The ground-state spin of Cu₁₆ as a square orthobicupola

All 16 sites are Cu²⁺ (s = 1/2). H = Σ J Sᵢ·Sⱼ over 32 bonds (model values, cm⁻¹):
J = 30 on 1–2, 1–9, 1–13, 2–9, 2–13, 3–4, 3–10, 3–14, 4–10, 4–14, 5–6, 5–11, 5–15, 6–11, 6–15, 7–8, 7–12, 7–16, 8–12, 8–16, 9–10, 9–12, 10–11, 11–12, 13–14, 13–16, 14–15, 15–16
J = −10 on 1–8, 2–3, 4–5, 6–7
Without diagonalizing, which total spin from 0 to 8 has the least energy E(S)? M is the total Sᶻ.

Bounds are rounded outwards (lower ones down, upper ones up) unless marked “about”. Differences and the percentage come from the printed bounds.

Lieb–Mattis fails on the loop 1–2–9–1, with its 3 antiferromagnetic bonds. A best collinear state turns 3, 4, 7, 8, 9, 11, 13, 15 down and frustrates 1–2, 1–8, 2–3, 3–4, 4–5, 5–6, 6–7, 7–8, for an energy −220 + 2×40 = −140 and |M| = 0.

S(A) sums the spins on the sites A, and a ⊗ b → c gives the sizes of two spins and of their sum. In a coupled state Sᵢ acts as gᵢS(A) (projection theorem), with g = 1 at first. Joining A to B adds the energy K times the product S(A)·S(B), where K = Σ J gᵢgⱼ over the bonds between them:
  Align S(9,11) to 1: g = 1/2.
  Align S(10,12) to 1: g = 1/2.
  Align S(13,15) to 1: g = 1/2.
  Align S(14,16) to 1: g = 1/2.
  S₁ with S₂, 1/2 ⊗ 1/2 → 0: product (0 − 0.75 − 0.75)/2 = −0.75, K = 30, energy −22.5.
  S₃ with S₄, 1/2 ⊗ 1/2 → 0: product (0 − 0.75 − 0.75)/2 = −0.75, K = 30, energy −22.5.
  S(9,11) with S(10,12), 1 ⊗ 1 → 0: product (0 − 2 − 2)/2 = −2, K = 4×30×(1/2)×(1/2) = 30, energy −60.
  S(13,15) with S(14,16), 1 ⊗ 1 → 0: product (0 − 2 − 2)/2 = −2, K = 4×30×(1/2)×(1/2) = 30, energy −60.
  S₇ with S₈, 1/2 ⊗ 1/2 → 0: product (0 − 0.75 − 0.75)/2 = −0.75, K = 30, energy −22.5.
  S₅ with S₆, 1/2 ⊗ 1/2 → 0: product (0 − 0.75 − 0.75)/2 = −0.75, K = 30, energy −22.5.
So min E ≤ −4×22.5 − 2×60 = −210, with S = 0. A matrix-product state certifies E(0) ≤ −232.4. Any sector with a lower bound above that is out.

Split H − 70M into solvable pieces and their symmetry images, whose minima add up to a lower bound. M′ is a piece's own M:
  −10 S₁·S₂ is least at 1/2 ⊗ 1/2 → 1: 10×(−0.25) = −2.5; likewise S₃·S₄, S₅·S₆ and S₇·S₈
  −10 S₁·S₈ is least at 1/2 ⊗ 1/2 → 1: 10×(−0.25) = −2.5; likewise S₂·S₃, S₄·S₅ and S₆·S₇
  10 S(1,2,9)² − 30M′ is least at spin 1/2: 10×0.75 − 30×(1/2) = −7.5 [8 images]
  10 S(1,2)·S(9,13) − 10M′ is least at 1 ⊗ 1 → 0: 10×(−2) − 10×0 = −20; likewise S(3,4)·S(10,14), S(5,6)·S(11,15) and S(7,8)·S(12,16)
  30 S(9,11)·S(10,12) − 30M′ is least at 1 ⊗ 1 → 0: 30×(−2) − 30×0 = −60; likewise S(13,15)·S(14,16)
Bonds in several pieces get their full J: 2×20 − 10 = 30 on 1–2; 20 + 10 = 30 on 1–9 (and bonds equivalent by symmetry). The pieces' fields total 2×30 + 10 = 70 on every site. Subtract the squares' s(s+1) terms, 180. The sum is −4×2.5 − 4×2.5 − 8×7.5 − 4×20 − 2×60 − 180 = −460, so at M = S, E(S) ≥ −460 + 70S. That reaches −232.4 at S ≈ 3.25, and excludes S ≥ 4.

A moment bound minimizes ⟨H⟩ requiring only ⟨O†O⟩ ≥ 0 for spin polynomials O of a given degree (at degree 3, scalars and vectors on connected sites), and that S² acts as S(S+1) in the moments used. Optimality adds two facts about a sector's lowest state: ⟨[H, Sᵢ·Sⱼ×Sₖ]⟩ = 0, and ⟨[O, [H, O]]⟩ ≥ 0 for O = Σ c Sᵢ·Sⱼ. Certified bounds on E(S) (costs are for S = 0), with a dash where one wasn't run:
S | multiplets | degree 1 (15 moments, <0.1 s) ≥ | degree 2 (431, 0.7 s) ≥ | + optimality (431, 1 s) ≥ | + degree 3 (2103, 9 s) ≥ | trial ≤
0 | 1430 | −435.01 | −238.33 | −236.67 | −233.37 | −232.40
1 | 3432 | −427.51 | −233.29 | −231.36 | −226.35 | −221.44
2 | 3640 | −412.51 | −217.84 | – | – | –
3 | 2548 | −390.01 | −188.08 | – | – | –
The spins not listed are already excluded.

Degree 1 removes none; degree 2 removes S = 2 and 3; optimality removes S = 1. E(0) is enclosed to 0.97 cm⁻¹ (0.42% of 232.4). So the ground state has S = 0, as the collinear state suggests. The lowest level of another spin lies between −226.35 + 232.4 = 6.05 and −221.44 + 233.37 = 11.93 cm⁻¹ higher. In H − hM, no higher spin crosses before h = 6.05 cm⁻¹, about 6.5 T at g = 2 (0.9337 cm⁻¹ per tesla).

Uncertified, symmetrized ⟨Sᵢ·Sⱼ⟩ at S = 0 in the last relaxation (trial state in brackets), for one bond of each symmetry class: 0.19 (0.21) on 1–2, −0.04 (−0.07) on 1–8, −0.42 (−0.43) on 1–9, −0.23 (−0.22) on 9–10.